Contact wells on a network of wires

(a) A network has the vertices A, B, C, D, E, wires of lengths AB = 1, BC = 2, CD = 1, CE = 1 and BE = 1, and one infinite lead at A. A continuous ψ on it has the energy ∫ψ′² − Σgᵢψ(i)², with g = (2, −2, 3/2, 1, −3/2) at the vertices. Enclose the lowest energy E₀.
(b) As in (a), with g = (2, −2, 3/2, 3/2, −3/2).
(c) As in (a), with g = (2, −2, 3/2, 2, −3/2).

Bounds are rounded outwards (lower ones down, upper ones up). Gaps and percentages come from the rounded numbers as printed.

(a) At fixed values v on the wells, the least ∫(ψ′² + κ²ψ²) is κv·Mv. A stretch of length L adds coth κL to M's diagonal at both ends and −1/sinh κL between them, and a half-line adds 1. So E₀ ≥ −κ² exactly when κM − diag g ≥ 0, and as no off-diagonal entry is positive it is enough that κ(Mv)ᵢ ≥ gᵢvᵢ for one positive v. Rational e^κ makes M rational.

κ = ln 5 gives (coth, 1/sinh) = (13/12, 5/12) for L = 1 and (313/312, 25/312) for L = 2. With v = (1, 1, 1, 1, 1),
  (5/3) ln 5 ≥ 2, as (Mv)₁ = 25/12 − 5/12 = 5/3
  (88/39) ln 5 ≥ −2, as (Mv)₂ = −5/12 + 989/312 − 25/312 − 5/12 = 88/39
  (88/39) ln 5 ≥ 3/2, as (Mv)₃ = −25/312 + 989/312 − 5/12 − 5/12 = 88/39
  (2/3) ln 5 ≥ 1, as (Mv)₄ = −5/12 + 13/12 = 2/3
  (4/3) ln 5 ≥ −3/2, as (Mv)₅ = −5/12 − 5/12 + 13/6 = 4/3
so E₀ ≥ −ln²5 > −2.591.

κ = ln 3 gives (coth, 1/sinh) = (5/4, 3/4) for L = 1 and (41/40, 9/40) for L = 2. With v = (2, 1, 6, 14, 2),
  (15/4) ln 3 ≥ 4, as (Mv)₁ = 9/2 − 3/4 = 15/4
  −(33/40) ln 3 ≥ −2, as (Mv)₂ = −3/2 + 141/40 − 27/20 − 3/2 = −33/40
  (357/40) ln 3 ≥ 9, as (Mv)₃ = −9/40 + 423/20 − 21/2 − 3/2 = 357/40
  13 ln 3 ≥ 14, as (Mv)₄ = −9/2 + 35/2 = 13
  −(1/4) ln 3 ≥ −3, as (Mv)₅ = −3/4 − 9/2 + 5 = −1/4
so E₀ ≥ −ln²3 > −1.207.

κ = ln(11/4) gives (coth, 1/sinh) = (137/105, 88/105) for L = 1 and (14897/14385, 3872/14385) for L = 2. Then v = (0, 0, 1, 3, 0) has Mv = (0, −3872/14385, 16267/14385, 323/105, −88/105), and κv·Mv = (16267/14385 + 323/35) ln(11/4) < 3/2 + 9 = Σgv². So E₀ ≤ −ln²(11/4) < −1.023.

So −1.207 ≤ E₀ ≤ −1.023, a gap of 17% of |E₀|. Numerically (uncertified) E₀ ≈ −1.1002. On the same scale the lower bounds −2.591 and −1.207 miss it by 136% and 9.7%, and the upper by 7.0%.

(b) κ = ln 8 gives (coth, 1/sinh) = (65/63, 16/63) for L = 1 and (4097/4095, 128/4095) for L = 2. With v = (1, 1, 1, 1, 1),
  (16/9) ln 8 ≥ 2, as (Mv)₁ = 128/63 − 16/63 = 16/9
  (1477/585) ln 8 ≥ −2, as (Mv)₂ = −16/63 + 12547/4095 − 128/4095 − 16/63 = 1477/585
  (1477/585) ln 8 ≥ 3/2, as (Mv)₃ = −128/4095 + 12547/4095 − 16/63 − 16/63 = 1477/585
  (7/9) ln 8 ≥ 3/2, as (Mv)₄ = −16/63 + 65/63 = 7/9
  (14/9) ln 8 ≥ −3/2, as (Mv)₅ = −16/63 − 16/63 + 130/63 = 14/9
so E₀ ≥ −ln²8 > −4.325.

κ = ln(9/2) gives (coth, 1/sinh) = (85/77, 36/77) for L = 1 and (6577/6545, 648/6545) for L = 2. With v = (1, 1, 5, 22, 1),
  (18/11) ln(9/2) ≥ 2, as (Mv)₁ = 162/77 − 36/77 = 18/11
  (11667/6545) ln(9/2) ≥ −2, as (Mv)₂ = −36/77 + 21027/6545 − 648/1309 − 36/77 = 11667/6545
  (34107/6545) ln(9/2) ≥ 15/2, as (Mv)₃ = −648/6545 + 21027/1309 − 72/7 − 36/77 = 34107/6545
  (1690/77) ln(9/2) ≥ 33, as (Mv)₄ = −180/77 + 170/7 = 1690/77
  −(46/77) ln(9/2) ≥ −3/2, as (Mv)₅ = −36/77 − 180/77 + 170/77 = −46/77
so E₀ ≥ −ln²(9/2) > −2.263.

κ = ln 4 gives (coth, 1/sinh) = (17/15, 8/15) for L = 1 and (257/255, 32/255) for L = 2. Then v = (0, 0, 1, 3, 0) has Mv = (0, −32/255, 427/255, 43/15, −8/15), and κv·Mv = (427/255 + 43/5) ln 4 < 3/2 + 27/2 = Σgv². So E₀ ≤ −ln²4 < −1.921.

So −2.263 ≤ E₀ ≤ −1.921, a gap of 15% of |E₀|. Numerically (uncertified) E₀ ≈ −2.2427. On the same scale the lower bounds −4.325 and −2.263 miss it by 93% and 0.91%, and the upper by 14%.

(c) κ = ln 12 gives (coth, 1/sinh) = (145/143, 24/143) for L = 1 and (20737/20735, 288/20735) for L = 2. With v = (1, 1, 1, 1, 1),
  (24/13) ln 12 ≥ 2, as (Mv)₁ = 288/143 − 24/143 = 24/13
  (5049/1885) ln 12 ≥ −2, as (Mv)₂ = −24/143 + 62787/20735 − 288/20735 − 24/143 = 5049/1885
  (5049/1885) ln 12 ≥ 3/2, as (Mv)₃ = −288/20735 + 62787/20735 − 24/143 − 24/143 = 5049/1885
  (11/13) ln 12 ≥ 2, as (Mv)₄ = −24/143 + 145/143 = 11/13
  (22/13) ln 12 ≥ −3/2, as (Mv)₅ = −24/143 − 24/143 + 290/143 = 22/13
so E₀ ≥ −ln²12 > −6.18.

κ = ln 8 gives (coth, 1/sinh) = (65/63, 16/63) for L = 1 and (4097/4095, 128/4095) for L = 2. With v = (1, 1, 1, 4, 1),
  (16/9) ln 8 ≥ 2, as (Mv)₁ = 128/63 − 16/63 = 16/9
  (1477/585) ln 8 ≥ −2, as (Mv)₂ = −16/63 + 12547/4095 − 128/4095 − 16/63 = 1477/585
  (7219/4095) ln 8 ≥ 3/2, as (Mv)₃ = −128/4095 + 12547/4095 − 64/63 − 16/63 = 7219/4095
  (244/63) ln 8 ≥ 8, as (Mv)₄ = −16/63 + 260/63 = 244/63
  (14/9) ln 8 ≥ −3/2, as (Mv)₅ = −16/63 − 16/63 + 130/63 = 14/9
so E₀ ≥ −ln²8 > −4.33.

κ = ln 7 gives (coth, 1/sinh) = (25/24, 7/24) for L = 1 and (1201/1200, 49/1200) for L = 2. Then v = (0, 0, 1, 5, 0) has Mv = (0, −49/1200, 1951/1200, 59/12, −7/24), and κv·Mv = (1951/1200 + 295/12) ln 7 < 3/2 + 50 = Σgv². So E₀ ≤ −ln²7 < −3.78.

So −4.33 ≤ E₀ ≤ −3.78, a gap of 14% of |E₀|. Numerically (uncertified) E₀ ≈ −3.966. On the same scale the lower bounds −6.18 and −4.33 miss it by 56% and 9.2%, and the upper by 4.7%.